Bounds on the spin states of a linear trimer of e_g ions with eight electrons

The cluster has six orbitals and eight electrons, with model parameters in eV:
- ions A and C: orbitals z² and x²−y² at ε = 0; U = 4, J = 0.8
- ion B: orbitals z² and x²−y² at ε = −0.5; U = 4, J = 0.8
Each atom has Σ εᵢnᵢ + U Σ nᵢ↑nᵢ↓, plus Kanamori's (U − 5J/2)nᵢnⱼ − 2J Sᵢ·Sⱼ + J(c†ᵢ↑c†ᵢ↓cⱼ↓cⱼ↑ + h.c.) for each pair of its orbitals. The hopping −t Σσ (c†ᵢσ cⱼσ + h.c.) has t = 0.4 for A(z²)–B(z²) and B(z²)–C(z²).

E(S) is this finite model's lowest energy with total spin S, measured from 16.1 eV, the rounded minimum without hopping. Which spin is lowest, and how much of the Hilbert space does a proof need?

Bounds are rounded outwards (lower ones down, upper ones up, after a tiny safety margin that can shift even round values). Unless stated otherwise, differences and percentages come from the printed numbers, and those marked ≤ are rounded up.

Write n(s) for an atom with n electrons and spin s. The atomic multiplets used below are
- A and C: 1(1/2) at 0; 2(1) at 1.6; 2(0) at 3.2; 3(1/2) at 8
- B: 2(1) at 0.6; 2(0) at 2.2 and 3.8; 3(1/2) at 6.5; 4(0) at 14

Sort the states of spin S into classes by the multiplet on each atom, merging classes that differ by a symmetry of the bond pattern. If a state's parts have lengths xₖ, then ⟨H⟩ ≥ Σ fₖxₖ² − 2Σ τₖₗxₖxₗ, where fₖ is class k's atomic energy and τₖₗ, for l < k, is the norm of the hopping between two classes. So this comparison matrix's lowest eigenvalue bounds E(S) from below. H also conserves the parity of the electron count in each of {A(z²), B(z²), C(z²)}, A(x²−y²), B(x²−y²) and C(x²−y²), so each parity sector can have its own matrix, and E(S) is at least the least of their bounds. Numerically a lowest state lies in (even, odd, even, odd) for S = 0 and 1 and (odd, odd, odd, odd) for S = 2. There the matrix has seven classes for S = 0, seven classes for S = 1 and two classes for S = 2.

class | A B C | f | τ to earlier rows, S = 0 | τ to earlier rows, S = 1 | τ to earlier rows, S = 2 | x² at the bound, S = 0 | true weight
1 | 3(1/2) 3(1/2) 2(1) | 0 | – | – | – | 0.829 | 0.829
2 | 3(1/2) 2(1) 3(1/2) | 0.5 | no such state | no such state | 0.566 to 1 | – | –
3 | 2(1) 4(0) 2(1) | 1.1 | 0.566 to 1 | 0.566 to 1 | no such state | 0.116 | 0.116
4 | 3(1/2) 3(1/2) 2(0) | 1.6 | – | – | no such state | 0.003 | 0.003
5 | 3(1/2) 2(0) 3(1/2) | 2.1 | 0.490 to 1, 0.283 to 4 | 0.490 to 1, 0.283 to 4 | no such state | 0.034 | 0.034
6 | 2(1) 4(0) 2(0) | 2.7 | no such state | 0.400 to 1, 0.400 to 4 | no such state | – | –
7 | 3(1/2) 2(0) 3(1/2) | 3.7 | 0.490 to 1, 0.283 to 4 | 0.490 to 1, 0.283 to 4 | no such state | 0.013 | 0.013
8 | 2(0) 4(0) 2(0) | 4.3 | 0.566 to 4 | no such state | no such state | 0.00004 | 0.00004
9 | 3(1/2) 4(0) 1(1/2) | 5.9 | 0.490 to 1, 0.283 to 4 | 0.490 to 1, 0.283 to 4 | no such state | 0.005 | 0.005

With their entries unrounded, the matrices' lowest eigenvalues are at least −0.4105, −0.4585 and −0.3685. Next, keep all states below a cut in f. Alone they give an upper bound. Keeping their coupling to the rest, whose own block is replaced by floors from its comparison matrix, gives a lower bound. For S = 0 the cuts keep 12, 39 and 75 of 105 states. The last row is a verified diagonalization, and the others took 0.3 s in all.

method | E(0) | E(1) | E(2)
classes by charge alone | ≥ −0.943 | ≥ −0.891 | ≥ −0.557
classes by multiplet | ≥ −0.590 | ≥ −0.813 | ≥ −0.557
classes by multiplet and parity | ≥ −0.411 | ≥ −0.459 | ≥ −0.369
cut at 1 eV | [−0.411, −0.127] | [−0.459, −0.299] | [−0.369, −0.368]
cut at 3 eV | [−0.411, −0.325] | [−0.385, −0.311] | [−0.369, −0.368]
cut at 6 eV | [−0.411, −0.410] | [−0.385, −0.384] | [−0.369, −0.368]
all states | [−0.4105, −0.4104] | [−0.3850, −0.3849] | [−0.3685, −0.3684]

For S = 0 the multiplet bound in the sector shown is tight to 10⁻⁶ eV before rounding. The ground state is a singlet, and the triplet is 25.4 to 25.6 meV higher. Given its upper bound, the rows down to the cut at 3 eV already exclude the other spins shown. Comparing the bounds by multiplet and parity with each other would wrongly favour S = 1.

With every hopping scaled, the bound by multiplet and parity and a numerical eigenvector give these brackets.

factor | E(0) | E(1) | E(2) | width/|E(0)|
0.25 | [−0.03131, −0.03130] | [−0.0355, −0.0288] | [−0.03723, −0.03722] | ≤0.04%
0.5 | [−0.11891, −0.11890] | [−0.133, −0.110] | [−0.12750, −0.12749] | ≤0.01%
1.5 | [−0.79185, −0.79184] | [−0.887, −0.751] | [−0.63460, −0.63459] | ≤0.01%
2 | [−1.22313, −1.22312] | [−1.371, −1.173] | [−0.90867, −0.90866] | ≤0.01%